Handy–Bessis bounds for the triple well x⁶ − 5x⁴ + 6x²

A particle on the whole line has H = p² + V, with V = x⁶ − 5x⁴ + 6x² and ħ = 2m = 1. V has local minima of −0.631 at x ≈ ±1.60; a local minimum of 0 at x = 0; local maxima of 2.11 at x ≈ ±0.886. Bound the lowest level, E₀.

Bounds, including derived ones, are rounded outwards (lower ones down, upper ones up). Widths come from the printed numbers.

The lowest state has no node, so μₜ = ∫xᵗψ dx are the moments of a positive measure. For a test function h, (H − E)h = R with
  R = −h″ + (x⁶ − 5x⁴ + 6x² − E)h.
At E = E₀, ∫Rψ dx = 0. Taking h = xᵗ for even t gives
  μₜ₊₆ − 5μₜ₊₄ + 6μₜ₊₂ − Eμₜ − t(t − 1)μₜ₋₂ = 0
With μ₀ = 1, in terms of E, μ₂ and μ₄,
  μ₆ = E − 6μ₂ + 5μ₄
  μ₈ = 2 + 5E − 30μ₂ + Eμ₂ + 19μ₄
  μ₁₀ = 10 + 19E − 102μ₂ + 5Eμ₂ + 65μ₄ + Eμ₄
  μ₁₂ = 38 + 65E + E² − 330μ₂ + 13Eμ₂ + 241μ₄ + 10Eμ₄
  μ₁₄ = 130 + 269E + 10E² − 1374μ₂ + 5Eμ₂ + E²μ₂ + 1095μ₄ + 63Eμ₄

Their Hankel matrix must be positive. For instance,
  μ₂μ₆ − μ₄² = Eμ₂ − 6μ₂² + 5μ₂μ₄ − μ₄² ≥ 0
  μ₄μ₈ − μ₆² = −E² + 12Eμ₂ + 2μ₄ − 5Eμ₄ − 36μ₂² + 30μ₂μ₄ + Eμ₂μ₄ − 6μ₄² ≥ 0
Where that fails, some h has R > 0, which the integral above forbids at E₀. At E = 0.8,
  h = x⁸ − 10x⁶ + 30x⁴ − 30x² + 70
  h″ = 56x⁶ − 300x⁴ + 360x² − 60
  R = x¹⁴ − 15x¹² + 86x¹⁰ − 240.8x⁸ + 352x⁶ − 254x⁴ + 84x² + 4
R is positive, with minimum 4.0 at x = 0. As h > 0 too, the local energy E + R/h exceeds E, and E₀ > 0.8 (Barta).
At E = 1.7,
  h = x¹⁰ − 16x⁸ + 93x⁶ − 244x⁴ + 390x² − 570
  h″ = 90x⁸ − 896x⁶ + 2790x⁴ − 2928x² + 780
  R = x¹⁶ − 21x¹⁴ + 179x¹² − 806.7x¹⁰ + 2105.2x⁸ − 3246.1x⁶ + 2814.8x⁴ − 1155x² + 189
R is positive, with minimum 16 at x ≈ ±0.645. Here h changes sign at x ≈ ±2.11. Kept only where h < 0, so that hR < 0, the test function is a trial state of energy below E, so E₀ < 1.7.
The table has the best bounds found as more moments are used, each with an exactly checked h. Diagonalization guides the search for E. The interval's width is relative to the first excitation energy, E₁ − E₀ ≈ 1.59.

moments up to | largest parity block | E₀ | width | seconds
x⁶ | 2 | ≥ −0.65 | — | 0.02
x⁸ | 3 | ≥ −0.65 | — | 0.02
x¹⁰ | 3 | ≥ −0.44 | — | 0.03
x¹² | 4 | [0.18, 2.59] | 1.5 | 0.03
x¹⁴ | 4 | [1.01, 2.59] | 0.99 | 0.03
x¹⁶ | 5 | [1.01, 1.62] | 0.38 | 0.04
x²⁰ | 6 | [1.39, 1.50] | 0.069 | 0.07
x²⁴ | 7 | [1.399, 1.461] | 0.039 | 0.07
x²⁸ | 8 | [1.4432, 1.4466] | 0.0021 | 0.09
x³² | 9 | [1.4436, 1.4455] | 0.0012 | 0.09
x⁴⁰ | 11 | [1.444622, 1.444670] | 3.0×10⁻⁵ | 0.1

Any positive factor may multiply both the measure and the test function, which changes the recursion. With moments up to x²⁰, and factors scaled to the diagonalized state's size:

factor | E₀ | width
exp(−0.2x²) | [1.37, 1.50] | 0.082
exp(−0.4x²) | [1.36, 1.477] | 0.074
exp(−x²) | [1.428, 1.494] | 0.042
exp(−0.05x⁴) | [1.35, 1.491] | 0.089
exp(−0.1x⁴) | [1.38, 1.469] | 0.056
exp(−0.3x⁴) | ≤ 1.473 | —

With the factor exp(−x²),
  R = −h″ + 4xh′ + (x⁶ − 5x⁴ + 2x² + 2 − E)h
  μₜ₊₆ − 5μₜ₊₄ + 2μₜ₊₂ + [2(2t + 1) − E]μₜ − t(t − 1)μₜ₋₂ = 0
At E = 1.42,
  h = x¹⁴ − 8x¹² + 5x¹⁰ + 30x⁸ + 73x⁶ + 440x⁴ + 345x² + 1195
  h′ = 14x¹³ − 96x¹¹ + 50x⁹ + 240x⁷ + 438x⁵ + 1760x³ + 690x
  h″ = 182x¹² − 1056x¹⁰ + 450x⁸ + 1680x⁶ + 2190x⁴ + 5280x² + 690
  R = x²⁰ − 13x¹⁸ + 47x¹⁶ + 45.58x¹⁴ − 637.64x¹² + 1393.9x¹⁰ − 1181.6x⁸ + 464.34x⁶ − 179.8x⁴ + 70.1x² + 3.1
R is positive, with minimum 3.1 at x = 0. Also h > 0, so E₀ > 1.42.
At E = 1.46,
  h = x¹⁶ − 19x¹⁴ + 120x¹² − 270x¹⁰ + 260x⁸ − 580x⁶ − 1800x⁴ − 1470x² − 5300
  h′ = 16x¹⁵ − 266x¹³ + 1440x¹¹ − 2700x⁹ + 2080x⁷ − 3480x⁵ − 7200x³ − 2940x
  h″ = 240x¹⁴ − 3458x¹² + 15840x¹⁰ − 24300x⁸ + 14560x⁶ − 17400x⁴ − 21600x² − 2940
  R = x²² − 24x²⁰ + 217x¹⁸ − 843.46x¹⁶ + 535.74x¹⁴ + 6862.8x¹² − 25165.8x¹⁰ + 39130.4x⁸ − 30343.2x⁶ + 11188x⁴ − 1553.8x² + 78
R is positive, with minimum 7.4 at x ≈ ±0.332. Here h changes sign at x ≈ ±2.52, so E₀ < 1.46.

moments up to | E₀ with this factor | width | seconds
x⁶ | ≥ −10.07 | — | 0.03
x⁸ | [−3.50, 2.33] | 3.7 | 0.04
x¹⁰ | [0.47, 2.26] | 1.1 | 0.04
x¹² | [1.10, 1.79] | 0.43 | 0.05
x¹⁴ | [1.10, 1.60] | 0.31 | 0.05
x¹⁶ | [1.15, 1.53] | 0.24 | 0.05
x²⁰ | [1.428, 1.494] | 0.042 | 0.06
x²⁴ | [1.433, 1.4482] | 0.0096 | 0.06
x²⁸ | [1.4438, 1.4467] | 0.0018 | 0.08
x³² | [1.44429, 1.44480] | 3.2×10⁻⁴ | 0.09
x⁴⁰ | [1.444626, 1.444640] | 8.8×10⁻⁶ | 0.1

Perturbation theory about the oscillator 4x², whose lowest state is exp(−x²), multiplies that state by 1 + h₁ + h₂ + …, with
  h₁ = (39x² + 90x⁴ − 16x⁶)/384
  h₂ = (95355x² + 66105x⁴ + 47580x⁶ + 19140x⁸ − 12096x¹⁰ + 1280x¹²)/1474560
Its partial sums, of the terms as rounded, compare with the best bounds on E₀ as follows.

order | energy term | sum | (sum − nearer bound)/(E₁ − E₀)
0 and 1 | 115/64 ≈ 1.7969 | 1.7969 | 0.22
2 | −2119/16384 ≈ −0.1293 | 1.6676 | 0.14
3 | ≈ −0.0774 | 1.5902 | 0.092
4 | ≈ −0.0568 | 1.5334 | 0.056
5 | ≈ 0.0240 | 1.5574 | 0.071
6 | ≈ −0.8942 | 0.6632 | −0.49

Let E* be the lowest level for odd states. With test functions x exp(−x²) h,
  R = −h″ + (4x − 2x⁻¹)h′ + (x⁶ − 5x⁴ + 2x² + 6 − E)h
  μₜ₊₆ − 5μₜ₊₄ + 2μₜ₊₂ + [2(2t + 3) − E]μₜ − t(t + 1)μₜ₋₂ = 0
  μ₆ = −6 + E − 2μ₂ + 5μ₄
  μ₈ = −24 + 5E − 24μ₂ + Eμ₂ + 23μ₄
  μ₁₀ = −108 + 23E − 96μ₂ + 5Eμ₂ + 83μ₄ + Eμ₄
At E = 2.94,
  h = x¹² − 11x¹⁰ + 33x⁸ − 30x⁶ + 110x⁴ + 81x² + 198
  h′ = 12x¹¹ − 110x⁹ + 264x⁷ − 180x⁵ + 440x³ + 162x
  h″ = 132x¹⁰ − 990x⁸ + 1848x⁶ − 900x⁴ + 1320x² + 162
  R = x¹⁸ − 16x¹⁶ + 90x¹⁴ − 165.94x¹² − 303.66x¹⁰ + 1837.98x⁸ − 3174.8x⁶ + 2528.6x⁴ − 908.14x² + 119.88
R is positive, with minimum 1.2 at x ≈ ±0.611. Also h > 0, so E* > 2.94.
At E = 3.5,
  h = x⁸ − 4x⁶ − x⁴ − 10x² − 14
  h′ = 8x⁷ − 24x⁵ − 4x³ − 20x
  h″ = 56x⁶ − 120x⁴ − 12x² − 20
  R = x¹⁴ − 9x¹² + 21x¹⁰ + 21.5x⁸ − 144x⁶ + 199.5x⁴ − 113x² + 25
R is positive, with minimum 0.99 at x ≈ ±1.18. Here h changes sign at x ≈ ±2.19, so E* < 3.5.
Moments up to x⁴⁰ put E* in [3.038526, 3.038564], and E* − E₀ in [1.593886, 1.593938].